Partition function of an Ising ferromagnet on a small-world ring

Spins σ = ±1 on sites a to n have H = −ΣJσσ′ over 23 bonds.
J = 1: ab, bd, bf, de, ej, fg, hm, ij, jk, km, mn
J = 2: aj, an, bc, cd, hi
J = 3: ai, di, ef, gh, hl, kl, lm
Bound ln Z at kT = 4.

Bounds are rounded outwards (lower ones down, upper ones up), and the gaps between them come from the printed numbers.

As a trial state, keep only the tree ai, aj, an, bc, cd, de, di, ef, gh, hi, hl, kl, lm. Correlations multiply along it, with t₁ = tanh(1/4) = 0.2449, t₂ = tanh(1/2) = 0.4621 and t₃ = tanh(3/4) = 0.6351, so the other bonds' J⟨σσ⟩ are: ab via idc, t₂²t₃²; bd via c, t₂²; bf via cde, t₁t₂²t₃; ej via dia, t₁t₂t₃²; fg via edih, t₁t₂t₃³; hm via l, t₃²; ij via a, t₂t₃; jk via aihl, t₂²t₃³; km via l, t₃²; mn via lhia, t₂²t₃³. Gibbs–Bogoliubov adds (t₂² + t₂t₃ + 2t₃² + t₁t₂²t₃ + t₁t₂t₃² + t₂²t₃² + t₁t₂t₃³ + 2t₂²t₃³)/T to 14 ln 2 + 7 ln cosh(3/4) + 5 ln cosh(1/2) + ln cosh(1/4), so ln Z ≥ 12.547. Retuning the tree's correlations gives 12.726, with aj moving most, to 0.69.

If a random tree contains each bond with probability ρ, then H is the mean of tree models with couplings J/ρ, and convexity bounds ln Z from above. With the two trees
ab, ai, aj, bc, bf, de, di, fg, hl, jk, km, lm, mn
ai, an, bd, cd, di, ef, ej, gh, hi, hl, hm, ij, kl
equally likely, ln Z ≤ 14 ln 2 + (11/2) ln cosh(1/2) + 3 ln cosh(3/4) + (5/2) ln cosh(1) + 2 ln cosh(3/2) ≤ 13.935. Weighting all spanning trees by Π|J| makes ρ = |J| times the effective resistance: it runs from about 0.31 on hm to about 0.85 on gh. The unrounded values give 13.740.

Any n sites can hold Σρ ≤ n − 1, and within that limit the best ρ evens out |J|/ρ. Taking the densest part each time, and then contracting it, gives the bonds among h, k, l, m, with Σ|J| = 11 for three tree bonds; then ab, ai, aj, bc, bd, bf, cd, de, di, ef, ej, fg, gh, hi, ij, jk, with Σ|J| = 28 for nine tree bonds; then an, mn, with Σ|J| = 3 for one tree bond. So ln Z ≤ 14 ln 2 + 3 ln cosh(11/12) + 9 ln cosh(7/9) + ln cosh(3/4) ≤ 13.564, whatever the signs.

Splitting Z by the relative signs of some spins merges them into one, which feels the sum of their fields. Each line bounds one branch's ln Z with its own best ρ, after any constant ΣJσσ′/T among the merged spins.
a = d: field 2b + 2c + e + 6i + 2j + 2n; 13 ln 2 + ln cosh(3/2) + 3 ln cosh(11/12) + 7 ln cosh(11/14) + ln cosh(3/4) ≤ 13.210
a = −d: field −2c − e + 2j + 2n; 13 ln 2 + 3 ln cosh(11/12) + 2 ln cosh(3/4) + 7 ln cosh(17/28) ≤ 11.861
a = d = j: field 2b + 2c + 2e + 7i + k + 2n; 1/2 + 12 ln 2 + ln cosh(7/4) + 3 ln cosh(11/12) + 6 ln cosh(19/24) + ln cosh(3/4) ≤ 12.990
a = d = −j: field 2b + 2c + 5i − k + 2n; −1/2 + 12 ln 2 + ln cosh(5/4) + 3 ln cosh(11/12) + 6 ln cosh(3/4) + ln cosh(1/2) ≤ 11.239
a = −d = j: field −2c + i + k + 2n; 1/2 + 12 ln 2 + 3 ln cosh(11/12) + 2 ln cosh(3/4) + 3 ln cosh(7/12) + 3 ln cosh(1/2) ≤ 11.295
a = −d = −j: field −2c − 2e − i − k + 2n; −1/2 + 12 ln 2 + 3 ln cosh(11/12) + 2 ln cosh(3/4) + 6 ln cosh(5/8) ≤ 10.553
The table sums Z over these branches and those of further splits, giving each its own retuned tree for the lower bound. The spins are picked greedily for the upper bound, in an untimed search. Gaps are relative to ln Z − 14 ln 2, which by enumeration is 3.260.
spins merged | ln Z ≥ | ln Z ≤ | gap | time
ad | 12.765 | 13.441 | 21% | 0.1 s
adj | 12.826 | 13.358 | 16% | 0.2 s
adjc | 12.866 | 13.291 | 13% | 0.5 s
adjcf | 12.892 | 13.281 | 12% | 0.8 s
adjcfh | 12.932 | 13.231 | 9.2% | 1 s
adjcfhm | 12.960 | 12.978 | 0.55% | 0.6 s
adjcfhmk | 12.963 | 12.964 | 0.031% | 0.4 s

Of four rings of 3 bonds, none is frustrated; of four rings of 4 bonds, none is frustrated. Enumeration gives the levels −42 (×2), −36 (×2), −34 (×6), −32 (×14), … and ln Z = 12.964. Bethe's choice ρ = 1 gives 12.453, which the bounds already show to be too low. At other temperatures, without branching, ln Z is bounded as follows.
T | tree ≥ | exact | reweighted ≤
16 | 9.87 | 9.89 | 9.97
8 | 10.41 | 10.49 | 10.75
2 | 21.84 | 21.87 | 22.21
1 | 42.69 | 42.70 | 42.72